Quantum Max Cut on a heptagonal prism

On 14 qubits, hᵢⱼ = (1 − SWAPᵢⱼ)/2 projects on a singlet. Bound the top eigenvalue λ of Σ hᵢⱼ over the 21 edges 1–2, 1–7, 1–8, 2–3, 2–9, 3–4, 3–10, 4–5, 4–11, 5–6, 5–12, 6–7, 6–13, 7–14, 8–9, 8–14, 9–10, 10–11, 11–12, 12–13, 13–14.

Bounds are rounded outwards (lower ones down, upper ones up). Percentages come from the printed bounds, and the share of λ that the matching achieves is rounded down.

Any state's score bounds λ from below. A maximum cut, {1,3,5,9,11,13,14} | {2,4,6,7,8,10,12}, misses 6–7, 13–14, and scores 19/2 as a product state. Singlets on the matching 1–8, 2–9, 3–10, 4–11, 5–12, 6–13, 7–14 leave 1/4 on the other edges, and score 7 + 14/4 = 10.5.

From above, a star of d edges has Σh ≤ (d+1)/2, so the positive parts of 2⟨h⟩ − 1 form a fractional matching. Its dual, yᵢ + yⱼ ≥ 1 with y = 1/2 on every vertex, gives λ ≤ (21 + 7)/2 = 14.

Squares of Hermitian operators are nonnegative, and expand by h² = h and {hᵢⱼ, hᵢₖ} = (hᵢⱼ + hᵢₖ − hⱼₖ)/2. Images are under the 28 symmetries generated by (1 2)(3 7)(4 6)(8 9)(10 14)(11 13), (1 7 6 5 4 3 2)(8 14 13 12 11 10 9) and (1 8)(2 9)(3 10)(4 11)(5 12)(6 13)(7 14).
  (2 − (h₁,₂ + h₁,₇ + h₁,₈))² = 4 − 2(h₁,₂ + h₁,₇ + h₁,₈) − 0.5(h₂,₇ + h₂,₈ + h₇,₈), weight 1, 14 images
The weighted sum is ≥ 0, with constant 14×4 = 56. Dropping non-edges, each coefficient of −h should reach 4:
  14 edges like 1–2: 2×2 = 4
  7 edges like 1–8: 2×2 = 4
So λ ≤ 56/4 = 14.

Diagonalization certifies 13.2852 ≤ λ ≤ 13.2853. Measured from the lower end, the stars are 5.4% off and these squares 5.4%. At level k of a hierarchy, a semidefinite program finds the best sum of squares of degree-k polynomials in Paulis or swaps:
  Pauli level 1 (7 moments): λ ≤ 19.9602, 50% off
  swap level 1 (145 moments, 0.1 s): λ ≤ 13.5469, 2.0% off
  Pauli level 2 (145 moments, 0.2 s): λ ≤ 13.3491, 0.48% off
  swap level 1 plus products of two edges (610 moments, 1 s): λ ≤ 13.2890, 0.029% off

Uncertified ⟨h⟩ at swap level 1 (in brackets, the top eigenstate), for one edge of each symmetry class: 0.63 (0.59) on 1–2, 0.68 (0.73) on 1–8.

Total spin 7 scores 0. For each lower total spin S, the top eigenvalue, and its bound from swap level 1 with ⟨hS²⟩ = S(S+1)⟨h⟩ imposed:
  S = 6, irrep [13,1], dimension 14 − 1 = 13: x/2 ≈ 2.901, where x³ − 13x² + 54x − 71 = 0; bound 3.086
  S = 5, irrep [12,2], dimension 91 − 14 = 77: 5.610; bound 6.068
  S = 4, irrep [11,3], dimension 364 − 91 = 273: 7.971; bound 8.658
  S = 3, irrep [10,4], dimension 1001 − 364 = 637: 9.918; bound 10.645
  S = 2, irrep [9,5], dimension 2002 − 1001 = 1001: 11.427; bound 12.097
  S = 1, irrep [8,6], dimension 3003 − 2002 = 1001: 12.512; bound 13.065
  S = 0, irrep [7,7], dimension 3432 − 3003 = 429: 13.285; bound 13.547
Only S = 0 has a bound reaching λ.

By the printed squares alone, the matching achieves 10.5/14 ≥ 75.0% of λ.